Confining the equilibrium size of ³Π in two electrons on charges 1 and 3/4

Two electrons move in the continuum around fixed point charges: X(1) and X(2) are a distance R apart. In atomic units Ĥ = h₁ + h₂ + 1/r₁₂ + C/R, with h = −∇²/2 − 1/r_X(1) − (3/4)/r_X(2). Here C/R is the centres' exact repulsion, so C is 0.75. The point group is C∞v, of whose rotations about the z axis only multiples of 45° are used to sort the states. E(R) is the lowest level in ³Π (transforming like x) or ³Φ. Where is its minimum?

Bounds are rounded outwards (lower ones down, upper ones up), and each chord's constant term comes from its rounded slope. Gaps and the percentage come from the printed numbers, and the gaps are rounded up.

At each size, h is replaced by certified lower bounds on its levels, and 1/r₁₂ by the smaller (Q r₁₂ Q)⁻¹ on a set Q of orbital pairs. That is Bazley's lower bound on E, and it also gives a ρ below the next level. A normalized ψ of K correlated Gaussians gives the upper bound λ, with residual r = (Ĥ − λ)ψ. For a shift c that makes Ĥ + c positive, (Ĥ − E)(Ĥ − ρ)/(Ĥ + c) ≥ 0. This weighted form of Temple's inequality puts E within the gap μ(ρ + c)/(ρ − λ) of λ, for a certified μ ≥ ⟨r|(Ĥ + c)⁻¹|r⟩, rounded up far enough to cover the rounding of λ. An uncertified scan with a small basis locates the well and guides the choice of sizes. At R = 2.04, where ρ = −0.617 and c = 2.953:

K | λ | weighted gap
8 | −0.6118 | no bound
16 | −0.6152 | no bound
32 | −0.6159 | no bound

The well's lowest upper bound is U = −0.6159, at R = 2.04. Other sizes, each with its own c, can do with fewer Gaussians where they lie well above that:

R | Bazley | ρ | K | λ | weighted gap | best lower bound L | seconds
0.7 | −0.2887 | −0.290 | 8 | −0.2798 | no bound | −0.2887 | 7.8
1.4 | −0.5900 | −0.591 | 16 | −0.5876 | no bound | −0.5900 | 7.9
1.75 | −0.6132 | −0.614 | 32 | −0.6120 | no bound | −0.6132 | 8.8
2.04 | −0.6179 | −0.617 | 32 | −0.6159 | no bound | −0.6179 | 9.1
2.4 | −0.6143 | −0.612 | 32 | −0.6124 | 0.000257·2.296/0.0004 ≤ 1.4752 | −0.6143 | 8.7
2.85 | −0.6052 | −0.602 | 32 | −0.6035 | 0.000280·2.005/0.0015 ≤ 0.3743 | −0.6052 | 8.6
4 | −0.5904 | −0.591 | 32 | −0.5835 | no bound | −0.5904 | 7.7
6 | −0.5825 | −0.583 | 32 | −0.5727 | no bound | −0.5825 | 8.6
9.5 | −0.5738 | −0.575 | 8 | −0.5694 | no bound | −0.5738 | 8.4

Scaling lengths by R turns R²Ĥ into a kinetic energy plus R times a fixed potential, so R²E is concave and lies above its chords. Between sizes a and b, R²(E − U) is therefore at least its own chord less |U|(R − a)(b − R). Give each size with L > U the reach w = R√((L − U)/|U|), rounded down. By Cauchy–Schwarz, E stays above U between two sizes whose reaches add up to more than the step between them:

R | L − U | w | w + next w, against the step
0.7 | 0.3272 | 0.51 | 0.797 > 0.7
1.4 | 0.0259 | 0.287 | 0.402 > 0.35
1.75 | 0.0027 | 0.115 | —
2.04 | −0.0020 | no reach | —
2.4 | 0.0016 | 0.122 | 0.497 > 0.45
2.85 | 0.0107 | 0.375 | 1.188 > 1.15
4 | 0.0255 | 0.813 | 2.203 > 2
6 | 0.0334 | 1.39 | 3.87 > 3.5
9.5 | 0.0421 | 2.48 | —

For small R, uniting the centres and dropping the electrons' repulsion (1s 2s, charge 7/4) gives E ≥ −1.9140625 + 0.75/R, which is at least −0.42 up to R = 0.5. Its reach there is 0.281, and 0.791 > 0.2 joins it to R = 0.7. Over R ≤ 9.5, then, E is lowest between R = 1.75 and 2.4 (±16%), which proves a local minimum. The chords there, rounded down to R²E ≥ 2.30716 − 2.39148R and 2.90774 − 2.68588R, keep E above −0.6198 and −0.6203, so that minimum is in [−0.6203, −0.6159]. Reaching R = 9.5 from there costs at least 0.0421. The minimum is at least 0.1609 above separated centres with one 1s electron on a charge 1 and one 1s electron on a charge 3/4 (−1/2 − 9/32 = −0.78125).